Glauber dynamics of a lattice gas on the square–octagon lattice

Every site of the square–octagon lattice (each site has 2 square bonds and 1 linking bond) has a particle (●) or none (○). A configuration's weight has a factor 2 per square bond with both ends occupied, 0 per linking bond with both ends occupied and 3 per particle. At rate 1 each site is redrawn given the rest. Bound the generator's least nonzero decay rate Δ, for all large periodic systems whose sides are multiples of 6 cells.

All bounds and ranges are rounded outwards (lower limits down, upper ones up). The percentage width comes from the printed bounds.

Dobrushin's bound. A one-site difference between two coupled copies heals at rate 1. It spreads to a neighbour no faster than its influence, the total variation by which it changes that neighbour's law. So Δ ≥ 1 − Σ influence. Throughout, outside neighbours are treated as independent, even if shared or adjacent, which only adds cases. A site's law, as one neighbour (the partner) changes, with one row for each value of its odds:
other neighbours | odds ●:○ without the partner | P(●) if the partner is ●, ○ | influence
square bond:
square ●, linking ● | 0:1 | 0, 0 | 0
square ●, linking ○ | 6:1 | 12/13, 6/7 | 6/91
square ○, linking ○ | 3:1 | 6/7, 3/4 | 3/28
linking bond:
square ●● | 12:1 | 0, 12/13 | 12/13
square ●○ | 6:1 | 0, 6/7 | 6/7
square ○○ | 3:1 | 0, 3/4 | 3/4
Here 1 − (2·3/28 + 1·12/13) is about −0.14, so it fails.

Pairs. Minus the generator is a sum H of projectors hₓ = 1 − (conditional average over site x), which commute unless adjacent, so H² ≥ H + Σ{h,h′} over bonds. Also {h,h′} ≥ −c(h + h′), with c the two sites' maximal correlation given the rest. The largest distinct values:
bond | their odds without each other | joint weights | c²
square | 3:1, 3:1 | [[18,3], [3,1]] | 9²/(21·4·21·4) = 9/784
linking | 12:1, 12:1 | [[0,12], [12,1]] | 144²/(12·13·12·13) = 144/169
So the largest c on each bond equals the largest influence, and this gains nothing on Dobrushin.

Clusters. A semidefinite program shares the products in H² among the bonds and the connected sets of k sites, so that each set's Σb{h,h′} + Σah is ≥ 0 for every boundary. Then Δ ≥ 1 − Σa, summed over the sets that contain a site.
k | shapes | boundary cases | Δ ≥ (each a constant) | Δ ≥ (each a depends on the neighbours) | unknowns in the latter | seconds
2 | 2 | 11 | fails (≈ −0.14) | fails (≈ −0.047) | 7 | 0.02
3 | 2 | 40 | fails (≈ −0.033) | 0.0298 | 30 | 0.06
4 | 5 | 112 | 0.0335 | 0.0489 | 70 | 0.3
5 | 6 | 305 | 0.0359 | 0.0506 | 152 | 3
Without the positive products of non-neighbours, k = 5 gives none.

Upper bound. Δ ≤ ⟨H²⟩/⟨H⟩ for any test function. Take Σεₓuₓ, with u = 1, 0 on ●, ○ and ε changing sign across linking bonds only. With dₓ = hₓuₓ, the ratio is 1 + 2Σ_bonds Re(ε*ε′)⟨dd′⟩/Σ_sites |ε|²⟨d²⟩. Each average lies between its extremes over all boundary conditions of a surrounding patch:
patch | ⟨d²⟩ | ⟨dd′⟩ square | ⟨dd′⟩ linking | Δ ≤
6 sites (0.01 s) | 0.04 to 0.102 | −0.00614 to −0.0011 | 0.0376 to 0.0804 | 0.610
10 sites (0.01 s) | 0.0459 to 0.0959 | −0.00513 to −0.00129 | 0.0414 to 0.0719 | 0.542
14 sites (0.03 s) | 0.0506 to 0.0875 | −0.00513 to −0.00144 | 0.0479 to 0.0636 | 0.420
20 sites (0.6 s) | 0.0583 to 0.0755 | −0.00413 to −0.00193 | 0.0505 to 0.0593 | 0.280
Per cell, the last is 1 + (−8·0.00193 − 4·0.0505)/(4·0.0755). So 0.0506 ≤ Δ ≤ 0.280, a width of 82% of the upper bound.